A wire network of eight cells at flux 1/10 per square

1 · · 2
3 4 5 6
7 8 · ·

Equal digits mark the unit squares of one cell, and thin wires follow the cells' outlines. With f = 1/10 flux quanta per square, bound the lowest eigenvalue λ of (−i d/ds − a)², where a is the vector potential along a wire and junctions are Kirchhoff. In a superconductor, λ sets the Little–Parks shift of Tc.

Bounds are rounded outwards (lower ones down, upper ones up). Percentages come from the printed bounds.

From the picture's lower left corner, the junctions are at A(0, 2), B(1, 2), C(2, 2), D(3, 2), E(4, 2), F(0, 1), G(1, 1), H(2, 1), I(3, 1), J(1, 0). A ring of length P whose flux is δ from an integer costs at least (2πδ/P)². Share out each wire's kinetic energy among rings:

cells enclosed | wires | P | flux | level | share | share×level ≥
1 | AB AB′ | 4 | 1/10 | π²/400 | 1/2 | 0.0123
2 | DE DE′ | 4 | 1/10 | π²/400 | 1/2 | 0.0123
6 | DE DI EI | 4 | 1/10 | π²/400 | 1/6 | 0.0041
7 | FG FJ GJ | 4 | 1/10 | π²/400 | 1/6 | 0.0041
1, 3 | AB′ AF BG FG | 6 | 1/5 | π²/225 | 1/6 | 0.0073
2, 6 | DE′ DI EI | 6 | 1/5 | π²/225 | 1/6 | 0.0073
7, 8 | FG FJ GH HJ | 6 | 1/5 | π²/225 | 1/6 | 0.0073
2, 5, 6 | CD CH DE′ EI HI | 8 | 3/10 | 9π²/1600 | 1/3 | 0.0185
3, 4, 8 | AB AF BC CH FG GJ HJ | 8 | 3/10 | 9π²/1600 | 1/6 | 0.0092
3, 7, 8 | AB AF BG FJ GH HJ | 8 | 3/10 | 9π²/1600 | 1/6 | 0.0092
1, 3, 4, 5 | AB′ AF BC CD DI FG GH HI | 10 | 2/5 | 4π²/625 | 1/6 | 0.0105
1, 3, 4, 7 | AB′ AF BC CH FJ GH GJ | 10 | 2/5 | 4π²/625 | 1/6 | 0.0105
4, 5, 6, 8 | BC BG CD DE EI GJ HI HJ | 10 | 2/5 | 4π²/625 | 1/3 | 0.0210
3, 4, 5, 7, 8 | AB AF BC CD DI FJ HI HJ | 10 | 1/2 | π²/100 | 1/6 | 0.0164

No wire's shares may exceed 1 in all, and each wire collects share×level from every ring through it. The phase θ is for later.

wire | cells beside it | ℓ | θ = 2πf∫x dy | share used | cost per probability
AB | 1, 3 | 1 | 0 | 1 | 0.0123 + 0.0092 + 0.0092 + 0.0164 = 0.0471
AB′ | 1 | 3 | −π/5 | 1 | 0.0123 + 0.0073 + 0.0105 + 0.0105 = 0.0406
AF | 3 | 1 | 0 | 1 | 0.0073 + 0.0092 + 0.0092 + 0.0105 + 0.0105 + 0.0164 = 0.0631
BC | 4 | 1 | 0 | 1 | 0.0092 + 0.0105 + 0.0105 + 0.0210 + 0.0164 = 0.0676
BG | 3, 4 | 1 | −π/5 | 2/3 | 0.0073 + 0.0092 + 0.0210 = 0.0375
CD | 5 | 1 | 0 | 1 | 0.0185 + 0.0105 + 0.0210 + 0.0164 = 0.0664
CH | 4, 5 | 1 | −2π/5 | 2/3 | 0.0185 + 0.0092 + 0.0105 = 0.0382
DE | 2, 6 | 1 | 0 | 1 | 0.0123 + 0.0041 + 0.0210 = 0.0374
DE′ | 2 | 3 | −π/5 | 1 | 0.0123 + 0.0073 + 0.0185 = 0.0381
DI | 5, 6 | 1 | −3π/5 | 2/3 | 0.0041 + 0.0073 + 0.0105 + 0.0164 = 0.0383
EI | 6 | 2 | −4π/5 | 1 | 0.0041 + 0.0073 + 0.0185 + 0.0210 = 0.0509
FG | 3, 7 | 1 | 0 | 5/6 | 0.0041 + 0.0073 + 0.0073 + 0.0092 + 0.0105 = 0.0384
FJ | 7 | 2 | 0 | 5/6 | 0.0041 + 0.0073 + 0.0092 + 0.0105 + 0.0164 = 0.0475
GH | 4, 8 | 1 | 0 | 2/3 | 0.0073 + 0.0092 + 0.0105 + 0.0105 = 0.0375
GJ | 7, 8 | 1 | −π/5 | 5/6 | 0.0041 + 0.0092 + 0.0105 + 0.0210 = 0.0448
HI | 5 | 1 | 0 | 1 | 0.0185 + 0.0105 + 0.0210 + 0.0164 = 0.0664
HJ | 8 | 2 | −2π/5 | 1 | 0.0073 + 0.0092 + 0.0092 + 0.0210 + 0.0164 = 0.0631

The cheapest wire bounds the whole, so λ ≥ 0.0374, set by DE. From above, London's trial state has constant modulus. If its phase winds (0, 0, 0, 0, 0, 0, 0, 0) times around the cells, its loop currents 2πj obey Kirchhoff's equations, with lengths as resistances and winding − flux as the source:

4j₁ − j₃ = −1/10
4j₂ − j₆ = −1/10
−j₁ + 4j₃ − j₄ − j₇ = −1/10
−j₃ + 4j₄ − j₅ − j₈ = −1/10
−j₄ + 4j₅ − j₆ = −1/10
−j₂ − j₅ + 4j₆ = −1/10
−j₃ + 4j₇ − j₈ = −1/10
−j₄ − j₇ + 4j₈ = −1/10

Thus j ≈ (−0.04167, −0.03695, −0.06668, −0.06930, −0.05428, −0.04781, −0.05573, −0.05626), and Σj×(right side) ≈ 0.04287. Times 4π², over the total length 24, this gives λ ≤ 0.07052. The windings (0, 0, 0, 1, 0, 0, 0, 0) give the next-lowest value, 0.3666.

Solving on each wire gives an exact count. The levels below k² number Σ⌊kℓ/π⌋ plus the negative pivots of the Hermitian matrix with diagonal Σ cot kℓ and off-diagonals −Σexp(iθ)/sin kℓ.

Here every kℓ is below π, so only the pivots count.

k | pivots, A to J | count
0.2632 | 8.41, 9.09, 9.51, 10.6, 4.01, 6.68, 9.50, 8.59, 1.85, 0.00091 | 0
0.2633 | 8.41, 9.09, 9.51, 10.6, 4.01, 6.68, 9.50, 8.59, 1.85, −0.0046 | 1

The count gives 0.069274 ≤ λ ≤ 0.069327. The rings reach 54% of that upper bound, and London's exceeds it by 1.7%.

The three methods at this and other fields:

flux f | rings' bound, best shares | λ | London's bound | windings
1/16 | 0.0156 | 0.0273 to 0.0274 | 0.0276 | (0, 0, 0, 0, 0, 0, 0, 0)
1/10 | 0.0389 | 0.069274 to 0.069327 | 0.0706 | (0, 0, 0, 0, 0, 0, 0, 0)
1/8 | 0.0591 | 0.106 to 0.107 | 0.111 | (0, 0, 0, 0, 0, 0, 0, 0)
3/16 | 0.114 | 0.215 to 0.216 | 0.248 | (0, 0, 0, 0, 0, 0, 0, 0)
1/4 | 0.187 | 0.309 to 0.310 | 0.395 | (0, 0, 0, 1, 0, 0, 0, 0)
3/8 | 0.181 | 0.444 to 0.445 | 0.563 | (0, 0, 1, 0, 0, 1, 0, 1)
1/2 | 0.308 | 0.458 to 0.459 | 0.561 | (0, 1, 1, 0, 1, 0, 0, 1)